Six spin-½ fermions on Haldane's sphere at 2l = 12 with Gaussian repulsion, total spin 0

N = 6 spin-½ fermions share the 13 orbitals of one Landau level on a sphere, a finite shell with l = 6. That is the value 2l = (5/2) N − 3 of Halperin's singlet ν = 2/5 state. With n_m the number of pairs of angular momentum 2l − m (spin triplets for odd m, singlets otherwise), and Haldane's pseudopotentials V_m as coefficients,
H = 0.709 n₀ + 0.511 n₁ + 0.374 n₂ + 0.278 n₃ + 0.212 n₄ + 0.164 n₅ + 0.131 n₆ + 0.107 n₇ + 0.09 n₈ + 0.078 n₉ + 0.07 n₁₀ + 0.065 n₁₁ + 0.063 n₁₂.
These are the rounded values for exp(−r²/8) in the n = 0 Landau level, with r the chord in magnetic lengths ℓ and radius √6. There is no neutralizing background. Bound the lowest energy E with total spin S = 0.

Bounds are rounded outwards (lower ones down, upper ones up), and the certificate's constant down. Gaps come from the printed numbers.

The 13 numbers n_m ≥ 0 sum to 15, of which S(S + 1)/2 + 3N(N − 2)/8 = 9 are triplets. Spread evenly over the pair states they give 4.588, the mean energy of all 26,026 states with S = S_z = 0. The best S = 0 vector in 3,796 occupation states (0.2 s) gives E ≤ 3.339. Gaps to the upper bound are given as shares of the 1.249 gained below that mean.

Minimizing ⟨H⟩ over mean n_m, under conditions that every state obeys, bounds E from below. The rank-k density multipole has the square G_k = 6 + 2 Σ R_k(m) n_m ≥ 0, where the 6j symbol in R_k(m) = 13(−1)^m{6 6 12−m; 6 6 k} makes it a polynomial in x = (12 − m)(13 − m)/84 − 1: R₁ = x, R₂ = (84 x² + x − 28)/55. The spin density gives G′_k = 18 + 2 (Σ_triplet − 3 Σ_singlet) R_k n_m ≥ 0.
With G₁ alone, the minimum 2.989 has n₃ = 36/17, n₄ = 6 and n₅ = 117/17, where R₁ ≈ 0.071, −0.143, −0.333 and G₁ = 0.
With G₁ and G₂ alone, the minimum 3.255 has n₃ = 7.875, n₄ = 4.125, n₁₁ = 9/8 and n₁₂ = 1.875, where R₂ ≈ −0.500, −0.481, 0.929, 1.000 and G₁ = G₂ = 0.
With G₁, …, G₃ alone, the minimum 3.257 has n₃ ≈ 8.39, n₄ = 56/19, n₅ ≈ 0.613, n₁₀ = 21/19 and n₁₂ = 37/19, where R₃ ≈ −0.143, 0.188, 0.409, −0.597, −1.000 and G₁ = G₂ = G₃ = 0.
With G₁, …, G₈ alone, the minimum 3.258 has n₃ ≈ 8.35, n₄ ≈ 3.37, n₁₀ ≈ 2.11, n₁₁ ≈ 0.651 and n₁₂ ≈ 0.524, where R₇ ≈ −0.389, 0.076, 0.345, −0.333, −1.000 and G₁ = G₂ = G₇ = 0.
Each row gives the bound, and the multipole that its minimum violates most (relative to its constant term), both from unrounded n_m.
conditions | E ≥ | gap | worst multipole | time
G_k, k ≤ 1 | 2.989 | 28% | G₂ = −6.6 | 1 ms
G_k, k ≤ 2 | 3.255 | 6.7% | G₇ = −4.0 | 1 ms
G_k, k ≤ 3 | 3.257 | 6.6% | G₇ = −2.8 | 2 ms
G_k, k ≤ 4 | 3.257 | 6.6% | G₇ = −2.8 | 2 ms
G_k, k ≤ 5 | 3.257 | 6.6% | G₇ = −2.8 | 2 ms
G_k, k ≤ 6 | 3.257 | 6.6% | G₇ = −2.8 | 3 ms
G_k, k ≤ 8 | 3.258 | 6.5% | all ≥ 0 | 3 ms
all G_k, G′_k | 3.258 | 6.5% | all ≥ 0 | 9 ms
Onsager's choice, subtracting the potential's own multipole expansion, gives 3.229 (gap 8.8%).

A rounded certificate for the full linear program subtracts
0.161 G₁ + 0.0435 G₂ + 0.0008 G₇ − 0.0005 (triplets − 9)
from H, leaving the constant −1.23630 and pair energies ≥ 0.29958. So E ≥ 15·0.29958 − 1.23630 ≥ 3.257. The best trial state's excess of 0.082 over that sits, by unrounded values, in G₂ (43%), n₂ (22%), n₇ (12%), G₇ (6%), n₅ (4%) and n₁ (4%), with the other 9% in smaller terms. The unrounded certificate, which isn't printed, proves the stronger 3.258.

For cubic O, O†O + OO† has no three-body part, so it constrains the n_m too. Its positivity for O = a†a†a† (T1: 30 blocks up to 4×4, 50 ms) leaves the bound as it is. Adding O = a†a†a (T2: 36 blocks up to 13×13, 0.1 s) gives 3.301 (gap 3.0%). In all, 3.301 ≤ E ≤ 3.339, with the lower bound from the run with T2, whose own certificate isn't printed.

The mean n_m for m ≤ 9 at each optimum, and the structure factor from all the unrounded n_m (uncertified):
m | x | spread evenly | linear program | + T1, T2 | best trial
0 | 0.86 | 1.65 | 0 | 0.00 | 0.004
1 | 0.57 | 2.65 | 0 | 0.00 | 0.11
2 | 0.31 | 1.38 | 0 | 2.21 | 3.33
3 | 0.07 | 2.19 | 8.35 | 5.37 | 3.38
4 | −0.14 | 1.12 | 3.37 | 1.68 | 1.63
5 | −0.33 | 1.73 | 0 | 1.61 | 1.98
6 | −0.50 | 0.86 | 0 | 0.68 | 0.56
7 | −0.64 | 1.27 | 0 | 0.42 | 1.60
8 | −0.76 | 0.59 | 0 | 0.76 | 0.27
9 | −0.86 | 0.81 | 0 | 0.84 | 1.28
G_k/6 for k = 1, …, 12, linear program: 0, 0, 0.03, 2.97, 1.14, 0.35, 0, 0.44, 1.15, 0.89, 0.96, 1.43.
+ T1, T2: 0.00, 0.06, 0.46, 1.92, 1.36, 0.94, 0.67, 0.72, 0.73, 0.94, 1.05, 0.88.
Best trial: 0.00, 0.13, 0.64, 1.43, 1.41, 1.19, 1.02, 0.95, 0.91, 0.85, 0.78, 0.66.

The same conditions, spin by spin:
S | E ≥ | E ≤
0 | 3.301 | 3.339
1 | 3.301 | 3.366
2 | 3.301 | 3.386
3 | 3.314 | 3.414
No spin is excluded for the ground state. A Zeeman term −B S_z forces S = 3 when B > 0.113.